CO¹³⁺ at a bond length of 0.25: finding a lower bound with a short, complete proof

An electron moves around two fixed nuclei on the z axis: A, of charge 8, at z = −0.125, and B, of charge 6, at z = 0.125. Its distances are a from A and b from B. E is the ground-state energy. In atomic units, without the constant Coulomb energy between A and B,
  H = −∇²/2 + V, with V = −8/a − 6/b.
A large variational calculation gives a computed E, which guides the searches but is not used in the proofs. The task is to prove a lower bound without a basis set, and to find an upper bound.

The configurations are |a − b| ≤ 0.25 ≤ a + b. Let c = (a² + b² − 0.0625)/(2ab), the cosine of the angle between the directions to A and B. The lowest state is unique and has no nodes, so it is a function of a and b. With Δ = ∇²,
  |∇a|² = 1, |∇b|² = 1, ∇a·∇b = c, Δa = 2/a, Δb = 2/b.

The local energy of φ = exp(−S) is
  W = Hφ/φ = V + ΔS/2 − |∇S|²/2.
For any state ψ of this form, integration by parts gives ⟨ψ|H − W|ψ⟩ = ∫|∇ψ − ψ∇φ/φ|²/2 ≥ 0, so E ≥ inf W (Barta's inequality). Here S must be finite inside the region. It may have cusps, but no kink across a surface, which would add a delta function to W. To be checked by hand, the proof must be short, so allow at most 25 terms in the numerator of W minus a constant, as one fraction in a and b. Limits are for ε → 0⁺. Proved bounds are rounded outwards, the window comes from the printed bounds, and its percentage is rounded up.

A beam search adds simple terms to S one at a time, within that limit, with constants sized from the variational calculation. At each step it keeps up to three forms of S, judged by their gap to the computed E and the length of the numerator, and in all it tries about 50. The steps below retrace the winning form, and show in hindsight that all but the last fall short of the final bound. Each new term is compared with others that are picked afterwards, from those that do clearly worse, or from the best few of those that are too long for the search.

Start with S = αa + βb, for which
  W = (α − 8)/a + (β − 6)/b − α²/2 − β²/2 − αβc.
A search over simple configurations finds a few that bound inf W from above.
  At a = ε, b = 0.25 + ε (at A), εW tends to C₁ = α − 8, which must not be negative.
  At a = 0.35, b = 0.1 (on the axis, on the side of B), W is W₁ = −α²/2 − αβ − β²/2 + 20α/7 + 10β − 580/7.
So inf W ≤ W₁ + 50C₁/7 = −α²/2 − αβ − β²/2 + 10α + 10β − 140 = −90 − (α + β − 10)²/2. Whatever the coefficients, that is at most −90.

Some candidates for a term γf, with all the coefficients optimized (computed):
  f | terms in the numerator | best γ | inf W
  ln(0.05 + ab) | 20 | 1.1 | −70
  ln(0.75 + a − b) | 15 | 5.0 | −65
  (a − b)²/(0.05 + (a − b)²) | 66 | −0.64 | −74
  ln(0.75 − a + b) | 15 | 6.0 | −61
The winning form has f = ln(0.75 − a + b), for which Δf = −2/(a(0.75 − a + b)) + 2/(b(0.75 − a + b)) + 2(c − 1)/(0.75 − a + b)², so that S = αa + βb + γ ln(0.75 − a + b).
The optimum has α ≈ 14.2, β ≈ −4.15 and γ ≈ 6.04. To leave room to round the coefficients, aim for E ≥ −61.4. No short proof of that is found, so settle for E ≥ −62.

Round the coefficients to fractions one at a time, optimizing the rest again. Repeat with larger denominators, and keep the shortest proof found. With S = 57a/4 − 4b + 6 ln(0.75 − a + b),
  ∂S/∂a = 57/4 − 6/(0.75 − a + b) = 3(25 − 76a + 76b)/(4(3 − 4a + 4b))
  ∂S/∂b = 6/(0.75 − a + b) − 4 = 4(3 + 4a − 4b)/(3 − 4a + 4b)
  ΔS = 57/(2a) − 8/b − 12/(a(0.75 − a + b)) + 12/(b(0.75 − a + b)) + 12(c − 1)/(0.75 − a + b)²
Multiply W + 62 by D = 32ab(3 − 4a + 4b)², which is positive, one part at a time:
  D(V + 62) = −1728a − 2304b + 4608a² + 19392ab − 6144b² − 3072a³ − 45568a²b + 52736ab² − 4096b³ + 31744a³b − 63488a²b² + 31744ab³
  DΔS/2 = −96 + 1152a + 1800b + 1536a² − 10944ab + 9408b² − 2048a³ + 11392a²b − 16640ab² + 7296b³
  D|∇S|²/2 = 9ab(25 − 76a + 76b)² + 3(25 − 76a + 76b)(3 + 4a − 4b)(−1 + 16a² + 16b²) + 256ab(3 + 4a − 4b)²
    = −225 + 384a − 384b + 4512a² + 6105ab + 4512b² − 6144a³ − 21912a²b + 21912ab² + 6144b³ − 14592a⁴ + 85264a³b − 141344a²b² + 85264ab³ − 14592b⁴
  N = D(W + 62) = 129 − 960a − 120b + 1632a² + 2343ab − 1248b² + 1024a³ − 12264a²b + 14184ab² − 2944b³ + 14592a⁴ − 53520a³b + 77856a²b² − 53520ab³ + 14592b⁴
Put a = v/4 + w and b = 1/4 − v/4 + w, with 0 ≤ v ≤ 1 and w ≥ 0. Then
  N = 32 + 15v − 708w + 378v² + 708vw + 4848w² − 1197.25v³ − 177v²w − 4848vw² + 836.25v⁴ + 1212v²w²
Rounding each coefficient down gives N ≥ Q, where
  Q = 32 + 15v − 708w + 378v² + 708vw + 4840w² − 1200v³ − 177v²w − 4850vw² + 836v⁴ + 1210v²w²
    Its terms come closest to cancelling near v = 0.78, w = 0.076, so try simple squares, including some that are small there, and choose among them by linear programming:
    = (3 − 4v)²(9v + 260v² + 350w²)/5 + 25(1 − 11w)²(1 − v) + 31(1 − 13w)²/5 + (8w − v²)² + v(1 − v)(820w + v³)/5 + (1 − v)²(4 + 127v + 15w + 16v² + 365w² + v³)/5 + w/5 + w²/5 + vw² + 17v²w²
In the final forms, every term is a product of squares and of factors that are nonnegative in the allowed ranges, so W ≥ −62 everywhere, and E ≥ −62.

For an upper bound, try ψ = P exp(−S), with S = α(a + b) and P a polynomial. With the parameters optimized (computed), a constant polynomial gives −56.45.
For one more term in it, 13 candidates are tried. The best, and a few of those that do clearly worse, would give:
  b²: −57.94
  (a − b)²: −57.33
  a⁴: −56.46
Keep b².
The other 12 are tried for the next term, and are listed in the same way:
  ab: −58.00
  a⁴: −58.11
  (a − b)²: −58.29
Keep (a − b)².

Take S = 13(a + b)/2 and P = 1 + 11b² + 4(a − b)². By the variational principle E ≤ ⟨WP² + |∇P|²/2⟩/⟨P²⟩, where ⟨X⟩ is the mean of X with weight exp(−2S). Here
  W = V + ΔS/2 − |∇S|²/2 = −3/(2a) + 1/(2b) − 169(1 + c)/4
  P² = 1 + 8a² − 16ab + 30b² + 16a⁴ − 64a³b + 184a²b² − 240ab³ + 225b⁴
  |∇P|²/2 = 64a²(1 − c) + 304ab(c − 1) + 2b²(241 − 120c)
Put a = 0.125(λ + μ) and b = 0.125(λ − μ). The volume element is proportional to λ² − μ², with μ from −1 to 1 and λ from 1 to ∞. Every integrand is then a polynomial times exp(−kλ), and the integrals Aₙ of λⁿ exp(−kλ) obey Aₙ = A₀ + nAₙ₋₁/k.
With the exact means, ⟨P²⟩ ≈ 2.57958 and ⟨WP² + |∇P|²/2⟩ ≈ −150.265, which proves E ≤ −58.25.

Together, −62 ≤ E ≤ −58.25, a window of 3.75. The continuum starts at 0, so the state is bound, and the window is at most 6.5% of its binding energy.